Classical Heisenberg spins on the Cairo pentagonal lattice, with J₁, J₂ and J₄

The infinite Cairo pentagonal lattice has sites (0,0), (4,4) of type A and (1,−3), (−3,−1), (3,1), (−1,3) of type B, repeated with periods (8,0) and (0,8), with metric R² = x² + y². Each site has a classical unit vector S in three dimensions, and H = Σ J Sᵢ·Sⱼ, counting each pair once, with couplings labelled by symmetry class.

class | R² | example | pairs per site
1 | 8 | (5,−1) to (3,1), B–B | 1/3
2 | 10 | (0,0) to (3,1), A–B | 4/3
4 | 26 | (0,0) to (1,5), A–B | 4/3

Bound the ground-state energy per site, E₀, for (J₁, J₂, J₄) = (−5, −4, 4), (8, −4, 1), (5, 1, 3) and (8, 7, −3).

Decimal bounds are rounded outwards (lower ones down, upper ones up). Gaps come from the printed bounds.

The Luttinger–Tisza method relaxes |S| = 1 on every site to ⟨|S|²⟩ = 1 on average. The energy is then a quadratic form in Fourier modes, so E₀ ≥ min λ(k), where λ is the lowest eigenvalue of Λ = ½ Σ J e^(ik·r), summed over the separations r from one sublattice to another. Here k·r = ux + vy, and the sublattices are those of (0,0), (4,4), (3,1), (1,−3), (−1,3) and (−3,−1). The nonzero upper entries are
Λ₁₃ = (1/2)J₂ e^(i(3u+v)) + (1/2)J₄ e^(i(−5u+v))
Λ₁₄ = (1/2)J₂ e^(i(u−3v)) + (1/2)J₄ e^(i(u+5v))
Λ₁₅ = (1/2)J₂ e^(i(−u+3v)) + (1/2)J₄ e^(i(−u−5v))
Λ₁₆ = (1/2)J₂ e^(i(−3u−v)) + (1/2)J₄ e^(i(5u−v))
Λ₂₃ = (1/2)J₂ e^(i(−u−3v)) + (1/2)J₄ e^(i(−u+5v))
Λ₂₄ = (1/2)J₂ e^(i(−3u+v)) + (1/2)J₄ e^(i(5u+v))
Λ₂₅ = (1/2)J₂ e^(i(3u−v)) + (1/2)J₄ e^(i(−5u−v))
Λ₂₆ = (1/2)J₂ e^(i(u+3v)) + (1/2)J₄ e^(i(u−5v))
Λ₃₆ = (1/2)J₁ e^(i(2u−2v))
Λ₄₅ = (1/2)J₁ e^(i(−2u−2v))

Symmetric points of the zone, with some exact eigenvalues, are:
k₁ = (0°, 0°): −J₁/2 (×2), 0, J₁/2, and two more
k₂ = (22.5°, 0°)
k₃ = (22.5°, 22.5°): J₁/2 (×2), and four more

For (−5, −4, 4), in terms of each class's mean C = ⟨Sᵢ·Sⱼ⟩, the energy per site is E = −(5/3)C₁ − (16/3)C₂ + (16/3)C₄ ≥ −37/3. A squared sum of the spins a, b, c, … of a cluster is never negative, and averaging it over the cluster's symmetry images constrains these means. Brackets give the classes of its pairs. Elaborate squares can do better than simple ones, but are listed only where they match the best bound from λ.
On the 5-site cluster a (5,−1), b (0,0), c (3,1), d (−1,3), e (1,5) [ac, de in class 1; bc, bd in 2; cd, ce in a further class 3, with R² = 20; ab, be in 4; ad, ae in a further class 7, with R² = 52], ⟨|a + 2b − c − d + e|²⟩ = 8 − 4C₁ − 8C₂ + 8C₄, so L₁ = 2 − C₁ − 2C₂ + 2C₄ ≥ 0. So E + 19/3 = (8/3)L₁ + (1 + C₁) ≥ 0.
In floating point, λ = −5/2, −4.5433, −6.8471 at the symmetric points. The least found is −6.8471, at k₃. That is weaker than the bound so far.
Lyons and Kaplan fix ⟨|S|²⟩ on each type of site, so a shift of Λ’s diagonal that sums to zero costs unit spins nothing. Adding 136/25 on A and −68/25 on B lifts the least λ to −5.8758, at k₃. A grid of N steps along each reciprocal period misses at most B(2π/N)²/8, where B sums bounds on Λ's second derivatives in those phases. With B = 9/2, the grid N = 8192 (refined only where needed, in interval arithmetic) has the least λ = −5.8758, and so proves E₀ ≥ −5.8759.
Coplanar spins at azimuth k·r + φ on the site at r (one φ for each sublattice), with k = (22.5°, 22.5°), φ = (0°, −90°, −45°, 0°, −90°, 135°), all at polar angle 90° (as whenever none is given), have C = (−1, 0.70711, −0.70711) and E ≤ −5.8758. So −5.8759 ≤ E₀ ≤ −5.8758. Relative to the size of the upper bound, the gaps were 110% (bonds), 7.8% (squares) and 0.0017% (Lyons–Kaplan, all from the grid and rounding).

For (8, −4, 1), E = (8/3)C₁ − (16/3)C₂ + (4/3)C₄ ≥ −28/3.
On the triangle a (5,−1), b (0,0), c (3,1) [ac in 1; bc in 2; ab in 4], ⟨|a − b + 2c|²⟩ = 6 + 4C₁ − 4C₂ − 2C₄, so L₂ = 3 + 2C₁ − 2C₂ − C₄ ≥ 0.
On a (0,0), b (3,1), c (−1,3), d (1,5) [cd in 1; ab, ac in 2; bc, bd in 3; ad in 4], L₃ = ⟨|2a − b − c + d|²⟩ = 7 − 2C₁ − 8C₂ + 4C₄ ≥ 0. So E + 47/6 = (2/3)L₂ + (1/2)L₃ + (7/3)(1 + C₁) ≥ 0.
Here λ = −4, −6.1789, −7.3852 at the symmetric points. The least found is −7.3852, at k₃. With B = 33/16, the grids N = 8, 64, 8192 each have the least λ = −7.38516, and so prove E₀ ≥ −7.55, −7.3877, −7.3852.
Adding −3/10 on A and 3/20 on B lifts the least λ to −7.3807, at k₃. With B = 33/16, the grid N = 8192 has the least λ = −7.3807, and so proves E₀ ≥ −7.3808.
Coplanar spins with k = (22.5°, 22.5°), φ = (0°, −90°, −45°, 0°, −90°, 135°) have C = (−1, 0.70711, −0.70711) and E ≤ −7.3807. So −7.3808 ≤ E₀ ≤ −7.3807. The gaps were 26% (bonds), 6.1% (squares), 0.061% (Luttinger–Tisza) and 0.0014% (Lyons–Kaplan, all from the grid and rounding).

For (5, 1, 3), E = (5/3)C₁ + (4/3)C₂ + 4C₄ ≥ −7.
On the sites of L₂, ⟨|2a + b + c|²⟩ = 6 + 4C₁ + 2C₂ + 4C₄, so L₄ = 3 + 2C₁ + C₂ + 2C₄ ≥ 0.
On the sites of L₂, L₅ = ⟨|a + b + c|²⟩ = 3 + 2C₁ + 2C₂ + 2C₄ ≥ 0. So E + 29/6 = (1/3)L₄ + (1/2)L₅ + (7/3)(1 + C₄) ≥ 0.
Here λ = −4.5433, −3.4499, −3.6085 at the symmetric points. The least found is −4.5433, at k₁. With B = 11/4, the grids N = 8, 64, 8192 each have the least λ = −4.5433, and so prove E₀ ≥ −4.76, −4.5467, −4.5434. The eigenvector at (0°, 0°) would need |S|² = (1.82, 1.82, 0.59, 0.59, 0.59, 0.59) on the sublattices.
Adding 8/5 on A and −4/5 on B lifts the least λ to −4.0127, at k₃. With B = 11/4, the grid N = 8192 has the least λ = −4.01267, and so proves E₀ ≥ −4.0127, in 0.9 s.
Coplanar spins with k = (0°, 7.4°), φ = (0°, 0°, 124°, 124°, −124°, −124°) have C = (−0.12533, −0.43290, −0.80342) and E ≤ −3.9997. Noncoplanar spins with k = (22.5°, −22.5°), φ = (0°, 90°, 0°, −135°, 45°, 90°) and polar angles (22.7°, 22.7°, 130.2°, 130.2°, 130.2°, 130.2°) have C = (−0.16677, −0.38704, −0.80388) and E ≤ −4.0095. So −4.0127 ≤ E₀ ≤ −4.0095. The gaps were 75% (bonds), 21% (squares), 13% (Luttinger–Tisza) and 0.080% (Lyons–Kaplan).

For (8, 7, −3), E = (8/3)C₁ + (28/3)C₂ − 4C₄ ≥ −16.
On the sites of L₂, ⟨|a + b + 2c|²⟩ = 6 + 4C₁ + 4C₂ + 2C₄, so L₆ = 3 + 2C₁ + 2C₂ + C₄ ≥ 0.
On the sites of L₃, L₇ = ⟨|2a + b + c − d|²⟩ = 7 − 2C₁ + 8C₂ − 4C₄ ≥ 0. So E + 51/4 = (1/3)L₆ + (13/12)L₇ + (25/6)(1 + C₁) ≥ 0.
Here λ = −4, −9.5686, −12.1980 at the symmetric points. The least found is −12.1980, at k₃. With B = 37/8, the grids N = 8, 64, 8192 each have the least λ = −12.19804, and so prove E₀ ≥ −12.56, −12.2037, −12.1981.
Adding 51/25 on A and −51/50 on B lifts the least λ to −12.0948, at k₃. With B = 37/8, the grid N = 8192 has the least λ = −12.09476, and so proves E₀ ≥ −12.0948.
Coplanar spins with k = (22.5°, 22.5°), φ = (0°, −90°, 135°, 180°, 90°, −45°) have C = (−1, −0.707107, 0.707107) and E ≤ −12.0947. So −12.0948 ≤ E₀ ≤ −12.0947. The gaps were 32% (bonds), 5.4% (squares), 0.85% (Luttinger–Tisza) and 0.00083% (Lyons–Kaplan, all from the grid and rounding).